The muonic ion pμμ with rounded masses: a lower bound from the local energy, built term by term

Particles 1, 2 and 3 move with masses 1, 1 and 9 and charges −1, −1 and 1, and their centre of mass is at rest. The distances of 1 and 2 from 3 are a and b, and from each other u. Throughout, ∇² stands for Σ∇ᵢ²/mᵢ and ∇f·∇g for Σ∇ᵢf·∇ᵢg/mᵢ, summed over the moving particles. E is the ground-state energy. In units with ħ = 1, in which the Coulomb energy of unit charges at unit distance is 1,
  H = −∇²/2 + V, with V = −1/a − 1/b + 1/u.
A large variational calculation gives E ≈ −0.47253 (computed), and the continuum starts at −0.45. The task is to prove a lower bound without a basis set.

Use Hylleraas's coordinates s = a + b, t = a − b and u. Let p = ab, and let c = (a² + b² − u²)/(2ab) be the cosine of the angle at 3. So V = 1/u − s/p, and the configurations are |t| ≤ u ≤ s. The lowest state is unique and has no nodes, so it is a function of s, t and u that is even in t. With Δ = ∇²,
  |∇s|² = 20/9 + 2c/9, |∇t|² = 20/9 − 2c/9, |∇u|² = 2, ∇s·∇t = 0, ∇s·∇u = s(1 − c)/u, ∇t·∇u = t(1 + c)/u, Δs = 20s/(9p), Δt = −20t/(9p), Δu = 4/u.

The local energy of φ = exp(−S) is
  W = Hφ/φ = V + ΔS/2 − |∇S|²/2.
For any state ψ of this form, integration by parts gives ⟨ψ|H − W|ψ⟩ = ∫|∇ψ − ψ∇φ/φ|²/2 ≥ 0, so E ≥ inf W (Barta's inequality). Here S must be finite inside the region. It may have cusps, but no kink across a surface, which would add a delta function to W. W is concave in the coefficients of S, so optimizing them is a convex problem with one constraint for each configuration, and only a few constraints are active. Adding a multiple of f to S changes W at the rate Δf/2 − ∇S·∇f. It can raise the best bound by at most its coefficient times the sum of these rates, weighted by the active constraints' Lagrange multipliers. Limits are for ε → 0⁺. Where W diverges, the constraint is that its leading coefficient is not negative, and the rates are those of that coefficient. The rates use the printed coefficients. Multipliers and optimized values are only computed. The multipliers add up to 1, apart from those where W diverges, and negligible ones are left out. “Proved” means that W ≥ the bound, with its denominators cleared, was verified rigorously for all configurations by Bernstein subdivision. Proved bounds are rounded down, and the gaps and their percentages come from the bounds and E as printed.

Start with S = αs + βu, for which
  W = (2β + 1)/u − 10α²/9 − β² − αβs(1 − c)/u + (10α − 9)s/(9p) − α²c/9.
With β = 0 and α = 0.9, E ≥ −0.99 is proved, which leaves a gap of 0.52 to the computed E.
At the optimum, the active constraints are:
  (1) s = 2/ε, t = 1/ε, u = 1/ε (both far away, in line on the same side of 3): W → −11α²/9 − β², multiplier 1
  (2) s = 5 + ε, t = 5, u = 5 (particle 2 at 3, in line on the same side of 3): εW → 20α/9 − 2, multiplier 0.99

Each new term comes from a scan of simple ones, with constants sized from the variational wave function. Every candidate in turn is added, with all the coefficients roughly optimized, and one is picked by how much of the gap it closes, with a penalty for a long Δf. The other candidates shown are sampled afterwards, favouring those that gain, but leaving out any that beat it or nearly tie. Pairs of the candidates shown are tried too, though some may be skipped. A pair is kept only if it looks clearly better than those tried that include the term picked and have no tiny coefficient. The search also tries dropping a term that it added earlier, or changing any constant in it. These tries are reported only when they are adopted.

Round 1. About 90 candidates are tried for a term γf, including these:
  f = ln(20 + s² + t²), Δf = 8(600 + 19s² + 19t² + 2u²)/(9(20 + s² + t²)²).
  f = t²/u, Δf = −4t²(1 + c)/u³ + 4(10 − c)/(9u) − 40t²/(9up).
  f = t²/(s + u), Δf = 4(10 − c)/(9(s + u)) − 40t²/(9p(s + u)) − 4t²(2 + c)/(u(s + u)²) − 20st²/(9p(s + u)²) + 4st²(1 − c)/(u(s + u)³) + 4t²(19 + c)/(9(s + u)³).
  f = t²/s, Δf = 4(10 − c)/(9s) + 4t²(10 + c)/(9s³) − 20t²/(3sp).
  f = u³/(20 + s)³, Δf = 24u/(20 + s)³ + 18su(c − 1)/(20 + s)⁴ − 20su³/(3p(20 + s)⁴) + 8u³(10 + c)/(3(20 + s)⁵).
  f = t²/(5 + s), Δf = 4(10 − c)/(9(5 + s)) − 40t²/(9p(5 + s)) − 20st²/(9p(5 + s)²) + 4t²(10 + c)/(9(5 + s)³).
With all the coefficients optimized again:
  f | rates at (1), (2) | weighted sum | best γ | bound
  ln(20 + s² + t²) | 0, 0 | 0 | no gain (meaning under about 1% of what is left to gain)
  t²/u | 0, −4.4 | −4.4 | −0.085 | −0.67
  t²/(s + u) | 0.24, −2.8 | −2.5 | −0.16 | −0.69
  t²/s | 0.55, −6.7 | −6.1 | −0.071 | −0.72
  u³/(20 + s)³ | 0, −0.0021 | −0.0021 | no gain
  t²/(5 + s) | 0.55, −2.8 | −2.2 | no gain
Keep t²/u, so that S = αs + βu + γt²/u.
With γ = −0.085, β = −0.02 and α = 0.731, E ≥ −0.669 is proved, which leaves a gap of 0.20.
At the optimum, the active constraints are:
  (1) s = 1.57/ε, t = 0.5/ε, u = 0.57/ε (both far away, 21° apart as seen from 3): multiplier 0.71
  (2) s = 1/ε² + 1/ε, t = 1/ε², u = 1/ε² + 1/ε (both far away, in line on opposite sides of 3): W → −α² − 2αβ + 2αγ − β² + 2βγ − 53γ²/9, multiplier 0.29
  (3) s = 5 + ε, t = 5, u = 5 (particle 2 at 3, in line on the same side of 3): εW → 20α/9 − 40γ/9 − 2, multiplier 0.34
  (4) s = ε, t = 0, u = ε (both at 3, in line on opposite sides of 3): εW → 40α/9 + 2β + 22γ/9 − 3, multiplier 0.22

Round 2. About 90 candidates are tried for a term δf, including these:
  f = ln(2 + s), Δf = 20s/(9p(2 + s)) − 2(10 + c)/(9(2 + s)²).
  f = t²u/(20 + s)³, Δf = 4t²(2 + c)/(u(20 + s)³) + 4u(10 − c)/(9(20 + s)³) − 40t²u/(9p(20 + s)³) + 6st²(c − 1)/(u(20 + s)⁴) − 20st²u/(3p(20 + s)⁴) + 8t²u(10 + c)/(3(20 + s)⁵).
  f = ln(20 + s), Δf = 20s/(9p(20 + s)) − 2(10 + c)/(9(20 + s)²).
  f = u², Δf = 12. It makes ε²W → −4δ² at s = 1/ε, t = 0, u = 1/ε, so δ = 0.
  f = u²/s, Δf = 4(2 + c)/s + 4u²(10 + c)/(9s³) − 20u²/(9sp).
With all the coefficients optimized again:
  f | rates at (1), (2), (3), (4) | weighted sum | best δ | bound
  ln(2 + s) | 0, 0, 0.32, 2.2 | 0.59 | 0.56 | −0.547
  t²u/(20 + s)³ | 0, 0, −0.0092, 0 | −0.0031 | no gain
  ln(20 + s) | 0, 0, 0.089, 0.22 | 0.079 | 3.5 | −0.604
  u²/s | 0.25, −1.6, −2.2, −0.44 | −1.1 | −0.085 | −0.665
Keep ln(2 + s), so that S = αs + βu + γt²/u + δ ln(2 + s).
With δ = 0.6, γ = −0.136, β = −0.1 and α = 0.63, E ≥ −0.549 is proved, which leaves a gap of 0.076.
At the optimum, the active constraints are:
  (1) s = 15.8, t = 12, u = 13.2 (65° apart as seen from 3): multiplier 0.6
  (2) s = 2.16, t = 0.03, u = 1.81 (114° apart as seen from 3): multiplier 0.4
  (3) s = 1/ε + ε, t = 1/ε, u = 1/ε (particle 2 at 3, particle 1 far away, in line on the same side of 3): εW → 20α/9 − 40γ/9 − 2, multiplier 0.13

Round 3. About 80 candidates are tried for a term ηf, including these:
  f = t⁴/(5 + s)³, Δf = 8t²(10 − c)/(3(5 + s)³) − 80t⁴/(9p(5 + s)³) − 20st⁴/(3p(5 + s)⁴) + 8t⁴(10 + c)/(3(5 + s)⁵).
  f = t²/(2 + u), Δf = 4(10 − c)/(9(2 + u)) − 40t²/(9p(2 + u)) − 4t²(2 + c)/(u(2 + u)²) + 4t²/(2 + u)³.
  f = ln(5 + t²), Δf = 4(10 − c)/(9(5 + t²)) − 40t²/(9p(5 + t²)) + 8t²(c − 10)/(9(5 + t²)²).
  f = t²/(2 + s)³, Δf = 4(10 − c)/(9(2 + s)³) − 40t²/(9p(2 + s)³) − 20st²/(3p(2 + s)⁴) + 8t²(10 + c)/(3(2 + s)⁵).
With all the coefficients optimized again:
  f | rates at (1), (2), (3) | weighted sum | best η | bound
  t⁴/(5 + s)³ | 0.58, 0.000034, −16 | −1.7 | −0.0069 | −0.542
  t²/(2 + u) | 0.10, 0.61, −4.4 | −0.27 | −0.092 | −0.531
  ln(5 + t²) | −0.013, 0.46, 0 | 0.18 | 0.029 | −0.544
  t²/(2 + s)³ | 0.0053, 0.032, 0 | 0.016 | 1.2 | −0.533
Keep t²/(2 + u), so that S = αs + βu + γt²/u + δ ln(2 + s) + ηt²/(2 + u).
With η = −0.09, δ = 0.5, γ = −0.06, β = −0.12 and α = 0.61, E ≥ −0.533 is proved, which leaves a gap of 0.060.
At the optimum, the active constraints are:
  (1) s = 6.92, t = 4.78, u = 5.6 (71° apart as seen from 3): multiplier 0.55
  (2) s = 3.1, t = 1.6, u = 2.6 (101° apart as seen from 3): multiplier 0.4
  (3) s = 1/ε² + 1/ε, t = 1/ε², u = 1/ε² + 1/ε (both far away, in line on opposite sides of 3): W → −α² − 2αβ + 2αγ + 2αη − β² + 2βγ + 2βη − 53γ²/9 − 106γη/9 − 53η²/9, multiplier 0.05

Round 4. About 80 candidates are tried for a term ζf, including these:
  f = t²u/(2 + s)³, Δf = 4t²(2 + c)/(u(2 + s)³) + 4u(10 − c)/(9(2 + s)³) − 40t²u/(9p(2 + s)³) + 6st²(c − 1)/(u(2 + s)⁴) − 20st²u/(3p(2 + s)⁴) + 8t²u(10 + c)/(3(2 + s)⁵).
  f = t²/(30 + u²), Δf = 4(10 − c)/(9(30 + u²)) − 40t²/(9p(30 + u²)) − 4t²(5 + 2c)/(30 + u²)² + 16t²u²/(30 + u²)³.
  f = 1/(3 + s + u), Δf = −4/(u(3 + s + u)²) − 20s/(9p(3 + s + u)²) + 4(19 + c)/(9(3 + s + u)³) + 4s(1 − c)/(u(3 + s + u)³).
  f = st²/(20 + s² + t²).
  f = u². It makes ε²W → −4ζ² at s = 1/ε, t = 0, u = 1/ε, so ζ = 0.
  f = t²/s.
  f = u³/s², Δf = 12u(1 + c)/s² + 4u³(10 + c)/(3s⁴) − 40u³/(9s²p).
With all the coefficients optimized again:
  f | rates at (1), (2), (3) | weighted sum | best ζ | bound
  t²u/(2 + s)³ | 0.049, 0.0086, 0 | 0.030 | 0.15 | −0.529
  t²/(30 + u²) | −0.045, −0.0027, 0 | −0.026 | −0.33 | −0.526
  1/(3 + s + u) | 0.0022, 0.0036, 0 | 0.0027 | 0.90 | −0.529
  st²/(20 + s² + t²) | −0.22, −0.063, 0.37 | −0.13 | −0.12 | −0.520
  t²/s | 0.13, 0.098, 2.7 | 0.25 | 0.020 | −0.529
  u³/s² | 1.3, 0.31, −1.3 | 0.77 | 0.014 | −0.525
Keep st²/(20 + s² + t²), so that S = αs + βu + γt²/u + δ ln(2 + s) + ηt²/(2 + u) + ζst²/(20 + s² + t²).
With ζ = −0.12, η = −0.14, δ = 0.8, γ = 0.008, β = −0.086 and α = 0.576, E ≥ −0.522 is proved, which leaves a gap of 0.049.
At the optimum, the active constraints are:
  (1) s = 3.67, t = 2.24, u = 2.98 (85° apart as seen from 3): multiplier 0.52
  (2) s = 3.18, t = 0.14, u = 2.78 (122° apart as seen from 3): multiplier 0.26
  (3) s = 23.6, t = 15, u = 16.4 (43° apart as seen from 3): multiplier 0.2
  (4) s = 1/ε + 2, t = 1/ε, u = 1/ε + 2 (particle 1 far away, in line on opposite sides of 3): multiplier 0.02
  (5) s = 1/ε + ε, t = 1/ε, u = 1/ε (particle 2 at 3, particle 1 far away, in line on the same side of 3): εW → 20α/9 − 40γ/9 − 10ζ/9 − 40η/9 − 2, multiplier 0.011
Constraint (4) lies on s = 1/ε + ℓ, t = 1/ε, u = 1/ε + ℓ for some ℓ, where
  W → 2(10α − 20γ − 5ζ − 20η − 9)/(9ℓ) − (α + β − γ − η)² − 11(2γ + 0.5ζ + 2η)²/9.

Round 5. The term t²/u now adds little, as the others alone can reach −0.521.
Drop it, so that S = αs + βu + δ ln(2 + s) + ηt²/(2 + u) + ζst²/(20 + s² + t²).
With ζ = −0.11, η = −0.131, δ = 0.73, β = −0.083 and α = 0.583, E ≥ −0.521 is proved, which leaves a gap of 0.048.
At the optimum, the active constraints are:
  (1) s = 3.5, t = 1.83, u = 2.89 (97° apart as seen from 3): multiplier 0.716
  (2) s = 29.6, t = 19, u = 20.6 (41° apart as seen from 3): multiplier 0.23
  (3) s = 3.1, t = 0, u = 2.7 (121° apart as seen from 3): multiplier 0.05
  (4) s = 1/ε + 2, t = 1/ε, u = 1/ε + 2 (particle 1 far away, in line on opposite sides of 3): W → −α² − 2αβ + 2αη − β² + 2βη − 11ζ²/36 − 22ζη/9 − 53η²/9 + 10α/9 − 5ζ/9 − 20η/9 − 1, multiplier 0.004
  (5) s = 1/ε + ε, t = 1/ε, u = 1/ε (particle 2 at 3, particle 1 far away, in line on the same side of 3): εW → 20α/9 − 10ζ/9 − 40η/9 − 2, multiplier 0.033
Constraint (3) lies on t = 0, where
  W = 4(10α − 9)/(9s) + (2β + 1)/u + 40δ/(9s(2 + s)) + δ(2u² − s²)/(9s²(2 + s)²) − 10δ/(9(2 + s)²) + 2η(2u² − s²)/(9s²(2 + u)) + 20η/(9(2 + u)) + 2ζ(2u² − s²)/(9s(20 + s²)) + 20ζs/(9(20 + s²)) − 11(s² − u²)(α + δ/(2 + s))²/(9s²) − (αu/s + β + δu/(s(2 + s)))².

Round 6. About 80 candidates are tried for a term γf, including these:
  f = u²/(20 + s)², Δf = 12/(20 + s)² + 8s(c − 1)/(20 + s)³ − 40su²/(9p(20 + s)³) + 4u²(10 + c)/(3(20 + s)⁴).
  f = u²/(20 + u), Δf = 12/(20 + u) − 12u/(20 + u)² + 4u²/(20 + u)³.
  f = 1/(3 + s + u).
  f = u²/(2 + u), Δf = 12/(2 + u) − 12u/(2 + u)² + 4u²/(2 + u)³.
With all the coefficients optimized again:
  f | rates at (1), (2), (3), (4), (5) | weighted sum | best γ | bound
  u²/(20 + s)² | 0.0015, 0.015, −0.0013, 0, 0 | 0.0045 | no gain
  u²/(20 + u) | 0.049, 0.26, −0.012, −1.3, 0 | 0.089 | 0.018 | −0.520
  1/(3 + s + u) | 0.0061, 0.00035, 0.015, 0, 0 | 0.0052 | 0.78 | −0.517
  u²/(2 + u) | 0.0064, 0.33, −0.22, −1.3, 0 | 0.064 | 0.22 | −0.513
Keep u²/(2 + u), so that S = αs + βu + δ ln(2 + s) + ηt²/(2 + u) + ζst²/(20 + s² + t²) + γu²/(2 + u).
With γ = 0.2, ζ = −0.16, η = −0.133, δ = 0.85, β = −0.281 and α = 0.554, E ≥ −0.514 is proved, which leaves a gap of 0.041.
At the optimum, the active constraints are:
  (1) s = 3.65, t = 1.97, u = 2.66 (71° apart as seen from 3): multiplier 0.31
  (2) s = 1/ε + 2, t = 1/ε, u = 1/ε + 2 (particle 1 far away, in line on opposite sides of 3): multiplier 0.23
  (3) s = 19.7, t = 12, u = 13.4 (45° apart as seen from 3): multiplier 0.22
  (4) s = 3.31, t = 0.05, u = 2.74 (112° apart as seen from 3): multiplier 0.18
  (5) s = 2.66, t = 1.91, u = 1.91 (in line on the same side of 3): multiplier 0.06
  (6) s = 1/ε + ε, t = 1/ε, u = 1/ε (particle 2 at 3, particle 1 far away, in line on the same side of 3): εW → 20α/9 − 10ζ/9 − 40η/9 − 2, multiplier 0.045

Round 7. About 80 candidates are tried for a term κf, including these:
  f = u/(20 + s)², Δf = 4/(u(20 + s)²) + 4s(c − 1)/(u(20 + s)³) − 40su/(9p(20 + s)³) + 4u(10 + c)/(3(20 + s)⁴).
  f = t⁴/(5 + s)³.
  f = t²/u.
  f = u²/(s + u), Δf = 4(27s³ − 9st² − 18su² − 18t²u − 2u³)/(9(s + u)²(s² − t²)).
  f = t²/(5 + u), Δf = 4(10 − c)/(9(5 + u)) − 40t²/(9p(5 + u)) − 4t²(2 + c)/(u(5 + u)²) + 4t²/(5 + u)³.
  f = ln(30 + u²), Δf = 12/(30 + u²) − 8u²/(30 + u²)².
  f = t²/(20 + s), Δf = 4(10 − c)/(9(20 + s)) − 40t²/(9p(20 + s)) − 20st²/(9p(20 + s)²) + 4t²(10 + c)/(9(20 + s)³).
With all the coefficients optimized again:
  f | rates at (1), (2), (3), (4), (5), (6) | weighted sum | best κ | bound
  u/(20 + s)² | 0.00065, 0, 0.00073, −0.00061, 0.0026, 0 | 0.00041 | 23 | −0.505
  t⁴/(5 + s)³ | 0.058, −0.76, 0.53, 0.000060, −0.034, −16 | −0.76 | −0.0035 | −0.511
  t²/u | −0.28, 0.68, 0.53, 0.84, −5.4, −4.4 | −0.18 | −0.012 | −0.512
  u²/(s + u) | 0.37, −0.88, 0.44, −0.12, 1.0, −0.56 | 0.022 | 0.048 | −0.512
  t²/(5 + u) | −0.0418, 0.681, 0.447, 0.298, −1.03, −4.44 | 0.034 | 0.028 | −0.512
  ln(30 + u²) | 0.099, 0, 0.040, −0.0000091, 0.23, 0 | 0.053 | 0.27 | −0.503
  t²/(20 + s) | 0.011, −0.43, 0.41, 0.099, −0.25, −6.7 | −0.30 | −0.0070 | −0.511
Keep ln(30 + u²), so that S = αs + βu + δ ln(2 + s) + ηt²/(2 + u) + ζst²/(20 + s² + t²) + γu²/(2 + u) + κ ln(30 + u²).
With κ = 0.3, γ = 0.3, ζ = −0.13, η = −0.15, δ = 0.91, β = −0.402 and α = 0.535, E ≥ −0.504 is proved, which leaves a gap of 0.031.

So far, S = 0.535s − 0.402u + 0.91 ln(2 + s) − 0.15t²/(2 + u) − 0.13st²/(20 + s² + t²) + 0.3u²/(2 + u) + 0.3 ln(30 + u²)
gives E ≥ −0.504. The gap is 6.1% of the first one, and 140% of the binding energy. Optimized, all the terms give −0.503, and leaving out one that was added earlier would give:
  without ln(2 + s): −0.99
  without t²/(2 + u): −0.69
  without st²/(20 + s² + t²): −0.520
  without u²/(2 + u): −0.518

The search went further. Those steps are left out, as each gained little or was not proved, but they did lead to a better bound. The best one proved is E ≥ −0.5, which leaves a gap of 0.027, and comes from
  S = 0.542s − 0.473u + 0.8 ln(2 + s) − 0.125t²/(2 + u) − 0.14st²/(20 + s² + t²) + 0.37u²/(2 + u) + 0.3 ln(30 + u²) − 0.02t²/u.